Proving the ground-state spin of a dimer of σ-bonded four-orbital ions with 12 electrons as Hund's coupling varies

The cluster has eight orbitals and 12 electrons, with model parameters in eV:
- ion A: orbitals σ, a, b and c at ε = 0; U = 4, J = 0.8
- ion B: orbitals σ, a, b and c at ε = −2; U = 4, J = 0.8
Each atom has Σ εᵢnᵢ + U Σ nᵢ↑nᵢ↓, plus Kanamori's (U − 5J/2)nᵢnⱼ − 2J Sᵢ·Sⱼ + J(c†ᵢ↑c†ᵢ↓cⱼ↓cⱼ↑ + h.c.) for each pair of its orbitals. The hopping −t Σσ (c†ᵢσ cⱼσ + h.c.) has t = 0.4 for A(σ)–B(σ).

Let H(λ) be this Hamiltonian with J multiplied by λ. E(S) is the finite model's lowest energy with 12 electrons and total spin S. Which spin is lowest at each point of 0.2 ≤ λ ≤ 0.8?

Lower bounds are rounded down, intervals where the spin is proved are rounded inwards, and those that contain a crossing outwards. Percentages come from the printed intervals.

Values on a grid prove nothing in between, but each E is a minimum of functions linear in λ, and so is concave. It therefore lies above the chord through any two lower bounds, between their points, and below the straight line ⟨H(λ)⟩ of any one trial state, whose slope is that state's energy of the J terms per unit λ. The lower bounds below come from verified Cholesky factorizations (the numbers of multiplets are 336 for S = 0 and 70 for S = 2; 0.3 s in all), and the lines from the lowest state at each point, rounded upwards.

λ | E(0) ≥ | line above E(0) | E(2) ≥ | line above E(2) | other spins ≥
0.2 | 97.2880 | 107.834 − 52.7294λ | 97.3411 | 107.9288 − 52.938λ | 97.3170
0.42 | 85.6822 | 107.8447 − 52.7674λ | 85.6828 | 107.9705 − 53.0659λ | 85.7186
0.5 | 81.4606 | 107.8471 − 52.7726λ | 81.4343 | 108.0101 − 53.1514λ | 81.4881
0.8 | 65.6270 | 107.8536 − 52.783λ | 65.3980 | 108.5025 − 53.8805λ | 65.5148

The lines above E(2) from λ = 0.5 and 0.8 meet at λ ≈ 0.675353, at a height of 72.1141. The nearest rival chord, under the other spins, is at 72.1515 there and clears both ends too, so S = 2 on that whole interval. Between λ = 0.2 and 0.42, the chord under E(2) minus the line 107.834 − 52.7294λ above E(0) goes from 0.05298 to −0.004852, which gives S = 0 from 0.2 up to 0.401. Between λ = 0.5 and 0.42, the chord under E(0) minus the line 108.0101 − 53.1514λ above E(2) goes from 0.0262 to −0.004312, which gives S = 2 from 0.5 down to 0.432. The points were chosen one at a time, each near the middle of a long stretch that was still open. Using every interval's chords and the lines from its two ends, they decide this much:

point added | proved | share of the range left open
0.2 and 0.8 | S = 0 on (0.2, 0.304); S = 2 on (0.667, 0.8) | 61%
0.5 | S = 0 on (0.2, 0.394); S = 2 on (0.434, 0.8) | 6.7%
0.42 | S = 0 on (0.2, 0.4212); S = 2 on (0.4222, 0.8) | 0.17%

The singlet and the quintet cross somewhere in 0.4212 ≤ λ ≤ 0.4222. At λ = 0.42 their lines' slopes are −52.7674 and −53.0659, so raising λ favours the quintet.